Building a superpotential for an algebraic well, one function at a time

In the continuum in three dimensions, H = −∇² + V(r) (ħ = 1, mass ½), with V(r) = −15/(1 + r⁴). Bound the lowest level E with ℓ = 0 and with ℓ = 1 by factorizing H. Errors are relative to the binding energy.

Bounds are rounded outwards (lower ones down, upper ones up). Errors come from the printed numbers, unless stated otherwise.

For ℓ = 0 and any φ(r), let A = d/dr − 1/r + φ. On reduced radial functions H = A†A + L, where L = V + φ′ + 2φ/r − φ², so E ≥ inf L (Barta), as A†A ≥ 0. If the solution of Au = 0 has a finite norm and energy, it gives the upper bound ⟨L⟩. Maximizing inf L is a convex problem. Of 27 candidate terms, each step adds the one that does best and can be rounded and proved in interval arithmetic, with near ties going to the shorter formula. A few of the others, picked by rank, are compared with it, using unrounded and uncertified optima. The tables give each step's bounds, L at a few radii, and the time to round and prove the lower bound. Errors are measured from the middle of the node count's interval.

1. Alone, r/(4 + r²) leaves an error of 8.4%. Using r e^(−0.25r²) instead would make it 1.1 times as large, and using r e^(−0.5r) instead would make it 1.6 times as large. With φ = 12.9r/(4 + r²), L = 38.7/(4 + r²) − 15/(1 + r⁴) − 192.21r²/(4 + r²)² ≥ −8.15, tightest at r ≈ 0.69 and 2.2. Here u = r (4 + r²)^(−6.45).
2. Adding r e^(−4r²) removes 57% of the error. That gain would be 63% as large with r/√(0.25 + r²), under 1% with 1/√r and under 1% with a constant. With φ = 12.6r/(4 + r²) − 0.74r e^(−4r²), L = 37.8/(4 + r²) − 15/(1 + r⁴) − 183.96r²/(4 + r²)² − 2.22e^(−4r²) + 5.92r²e^(−4r²) + 18.648r²e^(−4r²)/(4 + r²) − 0.5476r²e^(−8r²) ≥ −7.79, tightest at r ≈ 0 and 0.66. Here u = r (4 + r²)^(−6.3) exp(−0.0925e^(−4r²)).
3. Adding r/√(0.04 + r²) removes 40% of the error. That gain would be 88% as large with e^(−0.5r), 67% with r e^(−2r) and 35% with 1/r. With φ = 11r/(4 + r²) − 1.66r e^(−4r²) + 0.392r/√(0.04 + r²), φ′ = −11(2 + r)(r − 2)/(4 + r²)² + 1.66(8r² − 1)e^(−4r²) + 1.96/(1 + 25r²)^(3/2) and L ≥ −7.68, tightest at r ≈ 0.29, 0.74 and 2.2.

A validated node count gives −7.51501 < E < −7.51500.
step | lower | error | upper | error | L(0.1) | L(0.39) | L(0.66) | L(1) | L(2) | time
1 | −8.15 | 8.4% | −7.502 | 0.17% | −5.47 | −7.04 | −8.14 | −7.45 | −8.06 | 20 ms
2 | −7.79 | 3.7% | −7.5090 | 0.080% | −7.72 | −7.55 | −7.78 | −7.16 | −7.65 | 30 ms
3 | −7.68 | 2.2% | −7.5127 | 0.031% | −6.62 | −7.60 | −7.64 | −7.37 | −7.60 | 60 ms

Refitting without one term multiplies the final unrounded error by 3.8 (r/(4 + r²)), 2.8 (r e^(−4r²)) and 1.6 (r/√(0.04 + r²)).

For ℓ = 1, L = V + φ′ + 4φ/r − φ².

1. Alone, r e^(−0.25r²) leaves an error of 13%. Using r e^(−0.5r) instead would make it 2.9 times as large, and using r/(4 + r²) instead would make it 3.2 times as large. With φ = 3.09r e^(−0.25r²), L = −15/(1 + r⁴) + 15.45e^(−0.25r²) − 1.545r²e^(−0.25r²) − 9.5481r²e^(−0.5r²) ≥ −2.79, tightest at r ≈ 0.75 and 1.8.
2. Adding r e^(−4r²) removes 28% of the error. That gain would be 47% as large with r e^(−0.5r). With φ = 3.054r e^(−0.25r²) − 0.59r e^(−4r²), L = −15/(1 + r⁴) + 15.27e^(−0.25r²) − 1.527r²e^(−0.25r²) − 9.326916r²e^(−0.5r²) − 2.95e^(−4r²) + 4.72r²e^(−4r²) + 3.60372r²e^(−4.25r²) − 0.3481r²e^(−8r²) ≥ −2.7, tightest at r ≈ 0, 0.69 and 1.8.
3. Adding 1/(5 + r) removes 51% of the error. That gain would be 99.9% as large with e^(−0.2r). With φ = 2.4r e^(−0.25r²) − 2.26r e^(−4r²) + 3.5/(5 + r), L = 14/(r(5 + r)) − 15.75/(5 + r)² − 15/(1 + r⁴) + 12e^(−0.25r²) − 1.2r²e^(−0.25r²) − 16.8r e^(−0.25r²)/(5 + r) − 5.76r²e^(−0.5r²) − 11.3e^(−4r²) + 18.08r²e^(−4r²) + 15.82r e^(−4r²)/(5 + r) + 10.848r²e^(−4.25r²) − 5.1076r²e^(−8r²) ≥ −2.58, tightest at r ≈ 0.89 and 1.7.

A validated node count gives −2.467 < E < −2.466.
step | lower | error | upper | error | L(0.3) | L(0.65) | L(0.99) | L(1.5) | L(3) | time
1 | −2.79 | 13% | u ∉ L² | – | −0.73 | −2.68 | −2.48 | −2.63 | −0.97 | 20 ms
2 | −2.7 | 9.5% | u ∉ L² | – | −2.44 | −2.69 | −2.38 | −2.54 | −0.95 | 50 ms
3 | −2.58 | 4.6% | −2.03 | 18% | −2.11 | −2.43 | −2.55 | −2.52 | −0.96 | 70 ms

At step 3 the dual optimum (uncertified), the lowest-energy distribution that these terms can't rule out, puts probabilities 0.095, 0.612 and 0.293 at r ≈ 0.401, 0.881 and 1.70. Its ⟨r⟩ ≈ 1.08 and ⟨V⟩ ≈ −7.59 compare with the true 1.06 and −7.64.

These factorizations alone put the excitation energy between 4.93 and 5.65.